Low levels of the field of an exponential charge, bounded by tangent power laws

In the continuum in three dimensions, H = −½∇² + V(r) in atomic units, with V(r) = −1/r + (1/r + 0.25)e^(−0.5r). A level (n,ℓ) has n radial nodes and angular momentum ℓ. Bound (0,0), (0,1), (1,0), (0,2), (0,3), (2,0), (1,2), (1,3) and (3,0), with errors relative to each level's binding energy.

Bounds are rounded outwards (lower ones down, upper ones up). Errors and gaps come from the printed numbers.

Here V′ = 1/r² − 0.125(8 + 4r + r²)e^(−0.5r)/r² is positive, and V″ = 0.0625(32 + 16r + 4r² + r³)e^(−0.5r)/r³ − 2/r³. If V is a convex function of h(r), each tangent c + a h lies below V and bounds every level from below, by min–max. Concavity gives upper bounds. Any contact radius t is valid. The tables round the best t, and give the tangent's a and c, the level in the potential a h, and the bound that results. Errors are measured from the middle of the node count's intervals, in the last table.

For h = −1/r, rV″ + 2V′ = 0.0625r e^(−0.5r) is positive, so V is convex in h. Then a = 1 − 0.125(8 + 4t + t²)e^(−0.5t) and c = −0.125(2 + t)e^(−0.5t). The Coulomb levels give E ≥ c − 0.5a²/N², with N = n + ℓ + 1. This is best where t³V′ = t − 0.125t(8 + 4t + t²)e^(−0.5t) equals N².
level | N | t | a | c | level of a h | lower | error
(0,0) | 1 | 3.6 | 0.2694 | −0.1157 | −0.0363 | −0.152 | 17%
(0,1) | 2 | 6.4 | 0.620096 | −0.04280 | −0.04806 | −0.0909 | 12%
(1,0) | 2 | 6.4 | 0.620096 | −0.04280 | −0.04806 | −0.0909 | 47%
(0,2) | 3 | 10.2 | 0.8835 | −0.00930 | −0.04337 | −0.0527 | 6.3%
(0,3) | 4 | 16.2 | 0.98728 | −0.000691 | −0.030460 | −0.03116 | 1.7%
(2,0) | 3 | 10.2 | 0.8835 | −0.00930 | −0.04337 | −0.0527 | 53%
(1,2) | 4 | 16.2 | 0.9873 | −0.00069 | −0.03046 | −0.0312 | 9.0%
(1,3) | 5 | 25 | 0.99966 | −0.000013 | −0.019986 | −0.02000 | 2.0%
(3,0) | 4 | 16.2 | 0.9873 | −0.00069 | −0.03046 | −0.0312 | 44%

For h = r², rV″ − V′ = 0.0625(48 + 24r + 6r² + r³)e^(−0.5r)/r² − 3/r² is negative, so V is concave in h. Then a = 0.5/t³ − 0.0625(8 + 4t + t²)e^(−0.5t)/t³ and c = 0.0625(24 + 8t + t²)e^(−0.5t)/t − 1.5/t. The oscillator gives E ≤ c + M√(0.5a), with M = 4n + 2ℓ + 3. This is best where t³V′ = t − 0.125t(8 + 4t + t²)e^(−0.5t) equals 0.25M².
level | M | t | a | c | level of a h | upper | error
(0,0) | 3 | 5 | 0.001825 | −0.2087 | 0.0906 | −0.118 | 9.2%
(0,1) | 5 | 8.1 | 0.0007236 | −0.16443 | 0.09511 | −0.0693 | 15%
(1,0) | 7 | 12.8 | 0.0002274 | −0.11483 | 0.07464 | −0.0401 | 35%
(0,2) | 7 | 12.8 | 0.0002274 | −0.11483 | 0.07464 | −0.0401 | 19%
(0,3) | 9 | 20 | 0.00006233 | −0.07492 | 0.05024 | −0.0246 | 20%
(2,0) | 11 | 30 | 0.00001852 | −0.05000 | 0.03347 | −0.0165 | 52%
(1,2) | 11 | 30 | 0.00001852 | −0.05000 | 0.03347 | −0.0165 | 42%
(1,3) | 13 | 42 | 6.749×10⁻⁶ | −0.03571 | 0.02388 | −0.0118 | 40%
(3,0) | 15 | 56 | 2.847×10⁻⁶ | −0.02679 | 0.01790 | −0.0088 | 60%

A validated node count gives the true levels. They are shown with the gap between the best bounds above, the uncertified mean radius, and the local power 1 + rV″/V′ there:
level | E between | envelope gap | ⟨r⟩ | power
(0,0) | −0.1300 and −0.1299 | 26% | 4.94 | 0.42
(0,1) | −0.08119 and −0.08118 | 27% | 8.09 | −0.25
(1,0) | −0.06192 and −0.06191 | 82% | 11.6 | −0.68
(0,2) | −0.04959 and −0.04958 | 25% | 12.4 | −0.74
(0,3) | −0.030631 and −0.030630 | 21% | 18.7 | −0.96
(2,0) | −0.03447 and −0.03446 | 105% | 21.4 | −0.99
(1,2) | −0.02862 and −0.02861 | 51% | 23.3 | −0.99
(1,3) | −0.019611 and −0.019610 | 42% | 32.4 | −1.00
(3,0) | −0.02174 and −0.02173 | 103% | 34.2 | −1.00

Of the eight steps between these levels in order of energy, the envelopes prove (0,0) < (0,1). Convexity in −1/r itself (Baumgartner–Grosse–Martin) puts (1,0) above (0,1) and (1,2) above (0,3), in fact by 0.019 and 0.0020. Concavity in r² puts (1,0) below (0,2) and (2,0) below (1,2), in fact by 0.012 and 0.0059.